Diffusion coefficient of a generalized exclusion process with up to 2 particles a site

Each site of an infinite chain holds 0 to 2 particles. Strings of adjacent sites change at these rates:
10 ⇌ 01: 1 both ways
11 ⇌ 02: 6 forward, 3 back
20 ⇌ 11: 3 forward, 6 back
21 ⇌ 12: 4 both ways
In equilibrium the sites are independent, and 0, 1, 2 have probabilities 1/11, 2/11, 8/11. Particles are conserved, so there is no gap: if nothing else is conserved, hydrodynamics predicts that a wave of small wave number k relaxes at the rate Dk². Bound the Green–Kubo coefficient D.

Bounds are rounded outwards (lower ones down, upper ones up). Percentages come from the printed bounds, and the one after “at least” is rounded down.

The density is 18/11, and the particle number's variance per site is χ = 50/121. By the Varadhan–Spohn formula, Dχ is the infimum of ΣPc(d + δG)². The sum is over the forward moves, of probability P, rate c and particle displacement d, and δG is the change in any weighted count G of local patterns. G = 0 gives Dχ ≤ (2/121) + (4/121)(6) + (8/121)(3) + (16/121)(4) = 114/121, so D ≤ 57/25.

Upper bounds. Let N count a pattern, with * for any site. Scaling one count optimally removes b²/A, where b = ΣPc·d·δG and A = ΣPc·δG². For G = N(12) − N(21), the flux Pc, in units of 1/14641, splits by (d, δG) as (1, −1): 1440, (1, 0): 10402, (1, 1): 1760, (1, 2): 192. The distinct gains from a pattern of up to 3 sites that contains no 0, alone or less its mirror image:
G | b | A | D ≤
N(12) | 32/1331 | 0.4721 | 2.278
N(112) | 64/14641 | 0.4662 | 2.280
N(122) | 256/14641 | 0.3642 | 2.278
N(12) − N(21) | 64/1331 | 0.2710 | 2.260
N(112) − N(211) | 128/14641 | 0.1091 | 2.279
N(122) − N(221) | 512/14641 | 0.2959 | 2.270
Together, N(12) − N(21), N(122) − N(221) and N(112) − N(211) have A = [[0.2710,0.1272,0.07988], [0.1272,0.2959,0.06286], [0.07988,0.06286,0.1091]] and b = (64/1331, 512/14641, 128/14641). The weights −A⁻¹b = (−0.173, −0.0613, 0.0816) remove b·A⁻¹b, and give D ≤ 2.257.

Lower bounds. Take other reversible rates a, of either sign, on the same moves, such that forward minus backward rates in a window equal h(window less its last site) − h(window less its first). Then ΣPa·δG = 0 for every G, and Cauchy–Schwarz gives Dχ ≥ (ΣPad)²/Σ(Pa²/c).
With each rule padded to 2 sites, take a = 2 for 11→02, 1 for 20→11, 1 for 21→12, and otherwise 0. Then h = [2], where brackets test a pattern. So Dχ ≥ (32/121)²/(28/363), and D ≥ 384/175.
With each rule padded to 4 sites, take a = 2 for 0101→0011, 1 for 0102→0012, 2 for 1100→1010, 4 for 1101→1011, 3 for 1102→1012, 1 for 2100→2010, 3 for 2101→2011, 2 for 2102→2012, 22 for 0110→0020, 20 for 0111→0021, 24 for 0112→0022, 24 for 1110→1020, 22 for 1111→1021, 26 for 1112→1022, 20 for 2110→2020, 18 for 2111→2021, 22 for 2112→2022, 11 for 0200→0110, 12 for 0201→0111, 10 for 0202→0112, 10 for 1200→1110, 11 for 1201→1111, 9 for 1202→1112, 12 for 2200→2110, 13 for 2201→2111, 11 for 2202→2112, 9 for 0210→0120, 12 for 0211→0121, 11 for 0212→0122, 12 for 1210→1120, 15 for 1211→1121, 14 for 1212→1122, 11 for 2210→2120, 14 for 2211→2121, 13 for 2212→2122, and otherwise 0. Then h = 2[*11] + [*12] + 11[*2*] − [*21] + [*22] − 2[1*1] − [1*2] + 2[11*] + 4[111] − 4[112] − [12*] + 6[121] + 2[122] − [2*1] + [2*2] + [21*] − 4[211] − 4[212] + [22*] + 2[221] − 2[222]. So Dχ ≥ (4272/1331)²/(11.098), and D ≥ 2.246.

Optimizing over all patterns, or all such rates, within a window:
sites | independent choices of a | D ≥ | D ≤ | seconds
2 | 2 | 2.1946 | 2.2594 | <0.01
3 | 2 | 2.1946 | 2.2564 | 0.01
4 | 8 | 2.2476 | 2.2558 | 0.2
5 | 16 | 2.2489 | 2.2556 | 0.9
6 | 54 | 2.2536 | – | 0.6

So 2.2536 ≤ D ≤ 2.2556, a width of 0.089% of the upper bound. The uncorrelated estimate G = 0 is too high by at least 1.0%. With the same rates at other densities (a on 5 sites, G on 4):
density | bound from G = 0 | D ≥ | D ≤
34/107 | 1.413 | 1.394 | 1.396
22/23 | 1.739 | 1.696 | 1.705
150/79 | 2.984 | 2.975 | 2.977
1314/667 | 3.543 | 3.540 | 3.542